The head of the 2 ← 0 band of ¹³⁷Ba⁷⁸Se

For the ¹Σ⁺ state of ¹³⁷Ba⁷⁸Se, let ρ = r/(2.691 Å) > 0 be the scaled bond length and z = 1 − 1/ρ. At rotational quantum number J, in cm⁻¹,

H_J = 0.04688(−d²/dρ² + J(J + 1)/ρ²) + V, V = 332400z² − 348000z³ − 673000z⁴ − 709000z⁵ + 24000000z⁶.

The constant B = 0.04688 belongs to the reduced mass 49.656 u. V was fitted to CCSD(T)/def2-TZVPP energies from 2.42 to 3.06 Å (rms error 2 cm⁻¹ about its unrounded minimum) and made to keep a single well outside that range; the rounded numbers define H_J.

Its eigenvalues are E(v, J), v = 0, 1, …. The R branch has lines R(J) = E(2, J + 1) − E(0, J). Find a J at which they stop rising and turn back, and prove it. All claims are about this model, not about experiment.

Bounds, including derived ones, are rounded outwards (lower ones down, upper ones up). Widths come from the rounded bounds, not all of which are printed.

An uncertified grid solution has rotational constants B₀ = 0.0468258 and B₂ = 0.0466074. With m = J + 1 the lines are then near 496.20 + 0.0934332m − 0.0002184m², highest at J ≈ 212.9. The centrifugal term −4Dm³, with D = 0.04688²/332400 = 6.61×10⁻⁹, moves this to 205.2, and the grid's own lines peak at J = 202. A proof needs opposite signs for

R(202) − R(201) = E(2, 203) − E(2, 202) − E(0, 202) + E(0, 201),
R(203) − R(202) = E(2, 204) − E(2, 203) − E(0, 203) + E(0, 202).

Upper bounds alone decide neither. Sharp lower bounds up to v = 2 need a rough one on v = 3. Sturm's theorem gives V ≥ 267000(z + 0.0004)² − 1 on z < 1. This Kratzer potential has the exact levels 267000·1.0004²·(1 − g/n²) − 1, with g = 267000/0.04688 = 5695392.49 and n = v + ½ + √(g + (J + ½)²). Hence E(3, 201) ≥ 2664.2 (n = 2398.493683), E(3, 202) ≥ 2682.8 (n = 2398.578024), E(3, 203) ≥ 2701.5 (n = 2398.662780) and E(3, 204) ≥ 2720.3 (n = 2398.747950).

At J = 203, the 3 functions ρ^(2630.9 + k) exp(−2610ρ), k = 0, 1, 2, have Ritz values θ = 2052.4713, 2296.5611, 2539.6137, rounded up. The residuals (H − θᵢ)φᵢ of the Ritz vectors have the Gram matrix

G ≈ [5.4726, −1.6296, −0.27475; −1.6296, 21.492, −4.4959; −0.27475, −4.4959, 52.967].

The distances to 2701.5 are d = 649.03, 404.94, 161.89. Lehmann's lower bounds are the eigenvalues of the matrix form of Temple's formula,

θᵢδᵢⱼ − Gᵢⱼ/√(dᵢdⱼ) ≈ [2052.4629, 0.0032, 0.0008; 0.0032, 2296.5080, 0.0176; 0.0008, 0.0176, 2539.2865],

namely E(0, 203) ≥ 2052.4628, E(1, 203) ≥ 2296.5080 and E(2, 203) ≥ 2539.2864.

The table's first two rows take their upper bounds from ρ^2630.9 to ρ^2632.9, times exp(−2610ρ), and each later row adds one power at either end. Widths of enclosures are relative to 2B = 0.09376, the spacing of lines near the band's origin. Bounds that are not printed are kept to 7 decimals. Lehmann's times leave out optimizing the Kratzer potential and the exponents.

lower bounds | width of E(0, 203) | width of E(2, 203) | R(202) − R(201) | R(203) − R(202) | time
Kratzer | 14700% | 62700% | [−73, 73] | [−73, 73] | 200 ms
Lehmann, 3 functions | 9.1% | 349% | [−0.35, 0.34] | [−0.34, 0.34] | 30 ms
Lehmann, 5 functions | 0.0017% | 341% | [−0.33, 0.33] | [−0.33, 0.32] | 30 ms
Lehmann, 7 functions | 0.00011% | 0.14% | [−0.00007, 0.00021] | [−0.00057, −0.00029] | 30 ms
Lehmann, 9 functions | 0.00011% | 0.0052% | [0.0000619, 0.0000715] | [−0.000433, −0.000422] | 40 ms
Lehmann, 11 functions | 0.00011% | 0.00011% | [0.0000666, 0.0000671] | [−0.0004278, −0.0004273] | 40 ms

Both signs are first decided with 9 functions. The last row gives

J | E(0, J) | E(2, J + 1) | R(J)
201 | [2014.9753230, 2014.9753231] | [2520.8419270, 2520.8419272] | [505.8666039, 505.8666042]
202 | [2033.6743936, 2033.6743937] | [2539.5410645, 2539.5410646] | [505.8666708, 505.8666710]
203 | [2052.4638522, 2052.4638523] | [2558.3300955, 2558.3300957] | [505.8662432, 505.8662435]

So the R branch of ¹³⁷Ba⁷⁸Se turns back at J = 202, about 9.67 cm⁻¹ above the band's origin. The rigid estimate 212.9 is 11 lines too late, and the corrected one, 205.2, is 3 lines too late.

Gaps and ratios use the printed bounds unless stated. Intermediate decimals and uncertified values are each rounded from full precision.